A particle in a nonomino

· A B C
D E F G
H I · ·

A to I are unit squares. Bound the lowest eigenvalue λ of the continuum −∇² in the lettered region, with ψ = 0 on its walls. Which shared edges matter most to the lower bound?

Bounds are rounded outwards (lower ones down, upper ones up). Gaps, losses and percentages come from the printed bounds.

Enlarging the region lowers λ, so the enclosing 4×3 box gives λ ≥ π²(1/16 + 1/9) ≥ 1.713. Rounding it into a disc of the same area 9 also lowers it (Faber–Krahn), so λ ≥ 2.4048²π/9 ≥ 2.018. Along a wall-to-wall chord of length ℓ, the kinetic energy is at least π²/ℓ² per unit probability. Summed over the axis-parallel chords through a point, 1/ℓ² is 1/16 + 1/9 = 25/144 in E; 1/9 + 1/9 = 2/9 in A; 1/16 + 1/4 = 5/16 in D, F and G; 1/9 + 1/4 = 13/36 in B, C and I; 1/4 + 1/4 = 1/2 in H. So λ ≥ 25π²/144 ≥ 1.713.

The inscribed 3×2 rectangle ABCEFG gives λ ≤ 13π²/36 ≤ 3.565. A better trial state mixes the normalized ground states of two rectangles, each extended by zero: u₁ on ABCEFG (3×2, level 3.565) and u₂ on DEHI (2×2, level 4.935). Where they overlap, (∫uᵢuⱼ, ∫∇uᵢ·∇uⱼ) is (0.0593, −0.353) for u₁u₂. These are rounded to the safe side, and ψ = 10u₁ + 3u₂ has ∫ψ² ≥ 112.558 and ∫|∇ψ|² ≤ 379.735, so λ ≤ 3.374.

Hersch's method gives each shared edge its own number p, and adds p∫ψ² over that edge to the energy on one side and −p∫ψ² on the other, which changes nothing in total. Each square then separates into intervals with these Robin coefficients at their ends (∞ at walls), and λ is at least the lowest square's level. The table gives each interval's two coefficients and its ground state, with rounded constants and coordinates measured within the square, and adds up the exact levels, each rounded down.

square | x ends: ground state | y ends: ground state | level ≥
A | (∞, −0.1): sin(1.50x) | (−0.8, ∞): sin(0.759(1−y)) | 2.263 + 0.576 = 2.839
B | (0.1, 0.9): cos(0.898x − 0.11) | (−0.2, ∞): sin(1.43(1−y)) | 0.805 + 2.050 = 2.855
C | (−0.9, ∞): sin(0.542(1−x)) | (0.1, ∞): sin(1.63(1−y)) | 0.294 + 2.663 = 2.957
D | (∞, −1.1): sinh(0.553x) | (0.4, ∞): sin(1.79(1−y)) | −0.307 + 3.206 = 2.899
E | (1.1, 0.4): cos(1.12x − 0.78) | (1.1, 0.8): cos(1.27y − 0.71) | 1.253 + 1.621 = 2.874
F | (−0.4, 0.8): sin(0.266(1−x) + 0.32) | (∞, 0.2): sin(1.69y) | 0.070 + 2.851 = 2.921
G | (−0.8, ∞): sin(0.759(1−x)) | (∞, −0.1): sin(1.50y) | 0.576 + 2.263 = 2.839
H | (∞, −0.5): sin(1.17x) | (∞, −0.4): sin(1.26y) | 1.358 + 1.598 = 2.956
I | (0.5, ∞): sin(1.84(1−x)) | (∞, −1.1): sinh(0.553y) | 3.373 − 0.307 = 3.066

Hence λ ≥ 2.839, set by A and G. Subdividing tightens this. Each row below uses the optimal p on its grid for the lower bound, and Rayleigh–Ritz with piecewise biquadratic functions for the upper one. Graded parts grow as 1:3:5:… from both ends.

parts per side | numbers p | functions | lower | upper | gap/upper | time
1 | 11 | 23 | 2.896 | 3.232 | 10% | 6 ms
2 equal | 58 | 117 | 3.045 | 3.203 | 4.9% | 10 ms
4 equal | 260 | 521 | 3.122 | 3.192 | 2.2% | 30 ms
8 equal | 1096 | 2193 | 3.158 | 3.188 | 0.94% | 90 ms
8 graded | 1096 | 2193 | 3.168 | 3.186 | 0.56% | 90 ms
16 graded | 4496 | 8993 | 3.1800 | 3.1848 | 0.15% | 0.4 s

The certificate's 2.839 closes 70% of the gap between Faber–Krahn's 2.018 and the upper bound 3.1848.

The undivided squares give 2.896 with optimal p. Here one edge at a time is held at p = 0, a plain Neumann cut, and the others are re-optimized.

edge | size of its best p | λ ≥ | loss
E–I | 1.16 | 2.578 | 0.318
D–E | 1.11 | 2.616 | 0.280
A–E | 0.77 | 2.675 | 0.221
E–F | 0.41 | 2.793 | 0.103
B–C | 0.88 | 2.801 | 0.095
F–G | 0.83 | 2.815 | 0.081
H–I | 0.50 | 2.867 | 0.029
B–F | 0.18 | 2.876 | 0.020
D–H | 0.42 | 2.876 | 0.020
A–B | 0.12 | 2.893 | 0.003
C–G | 0.03 | 2.896 | <0.001